Anisotropic chiral two-photon Rabi model: bounds on ⟨σz⟩

A doublet (σz = ±1, σ₊ = σ₋† = |↑⟩⟨↓|) couples to untruncated oscillators a and b. In units of a's quantum,
H = a†a + 0.75b†b + 0.1σz + 0.3(a²σ₊ + a†²σ₋) + 0.4(b†²σ₊ + b²σ₋).
Enclose ⟨σz⟩ in the lowest of the states that H connects to |0,1,↓⟩ (no quanta in a, one in b).

Bounds are rounded outwards (lower ones down, upper ones up), and pivots are rounded down. Widths come from the printed numbers.

a²σ₊ annihilates |0,1,↓⟩, and b†²σ₊ and a†²σ₋ alternately generate |0,1,↓⟩, |0,3,↑⟩, |2,3,↓⟩, |2,5,↑⟩, |4,5,↓⟩, …. In this chain d(n) = ⟨n|H|n⟩ and β(n) = ⟨n−1|H|n⟩², counting sites from 0.
|2j,2j+1,↓⟩: d(2j) = 2j + 0.75(2j+1) − 0.1 = 3.5j + 0.65, β(2j) = 0.09(2j)(2j−1).
|2j,2j+3,↑⟩: d(2j+1) = 2j + 0.75(2j+3) + 0.1 = 3.5j + 2.35, β(2j+1) = 0.16(2j+3)(2j+2).
Thus d = 0.65, 2.35, 4.15, 5.85, 7.65, 9.35, 11.15, 12.85, … and β = 0, 0.96, 0.18, 3.2, 1.08, 6.72, 2.7, 11.52, ….

The lowest state is a trial state for H + εσz, whose lowest level therefore obeys E(ε) ≤ E(0) + ε⟨σz⟩. So E(0) is needed from above, and E(±ε) from below. The state ψ = (50, −23, 3, −1) has Σψ² = 3039 and Σdψ² = 1625 + 1243.15 + 37.35 + 5.85 = 2911.35, and the links subtract 2(1150√0.96 + 69√0.18 + 3√3.2) ≥ 2322.81, so ⟨H⟩ ≤ (2911.35 − 2322.81)/3039 ≤ 0.1937. Its own value of σz, (−2500 + 529 − 9 + 1)/3039 ≈ −0.651, is no bound.

For ε = 0.05, d(2j) = 3.5j + 0.6 and d(2j+1) = 3.5j + 2.4. For any weight q > 0, a link can lower the energy by at most qψ(n)² + (β/q)ψ(n−1)², by a completed square. So H ≥ diag R, with R(n) = d(n) − q(n) − β(n+1)/q(n+1) and q(0) = 0. The weights q(2j) = 2j and q(2j+1) = 2j+3 give
R(2j) = 3.5j + 0.6 − 2j − 0.16(2j+2) = 1.18j + 0.28,
R(2j+1) = 3.5j + 2.4 − (2j+3) − 0.09(2j+1) = 1.32j − 0.69.
Beyond site 3, R(n) ≥ R(5) = 1.95 ≥ x = 0.1606, so there the pivots of H − x, eliminated inwards by p(n) = d(n) − x − β(n+1)/p(n+1), are at least q(n). From q(4) = 4, rounding down:
p(3): 5.7394 − 1.08/4 → 5.4694
p(2): 3.9394 − 3.2/5.4694 → 3.3543
p(1): 2.2394 − 0.18/3.3543 → 2.1857
p(0): 0.4394 − 0.96/2.1857 → 0.0001
All are positive, so E(0.05) ≥ 0.1606.

For ε = −0.05, d(2j) = 3.5j + 0.7 and d(2j+1) = 3.5j + 2.3. The same q gives R(2j) = 1.18j + 0.38 and R(2j+1) = 1.32j − 0.79. Beyond site 3, R(n) ≥ R(5) = 1.85 ≥ x = 0.225, and from q(4) = 4:
p(3): 5.575 − 1.08/4 → 5.305
p(2): 3.975 − 3.2/5.305 → 3.3717
p(1): 2.075 − 0.18/3.3717 → 2.0216
p(0): 0.475 − 0.96/2.0216 → 0.0001
So E(−0.05) ≥ 0.225.

Hence ⟨σz⟩ ≥ (0.1606 − 0.1937)/0.05 = −0.662 and ⟨σz⟩ ≤ (0.1937 − 0.225)/0.05 = −0.626. With more digits in the energies:
last site kept | ε | lower | upper | width/range of σz
1 | ±0.1 | −0.82 | −0.45 | 0.19
1 | ±0.01 | −2.24 | 0.97 | 1.6
1 | ±0.001 | −16.7 | 15.4 | 16
3 | ±0.1 | −0.667 | −0.619 | 0.024
3 | ±0.01 | −0.655 | −0.633 | 0.011
3 | ±0.001 | −0.73 | −0.56 | 0.085
7 | ±0.1 | −0.666 | −0.619 | 0.024
7 | ±0.01 | −0.6462 | −0.6415 | 0.0024
7 | ±0.001 | −0.64408 | −0.64361 | 2.4e-4

The curvature −E″(0) ≈ 0.46 adds about 0.46|ε| to the width at small ε, while errors in the energies are divided by |ε|. From the row with last site 7 and ε = ±0.001, −0.64408 ≤ ⟨σz⟩ ≤ −0.64361.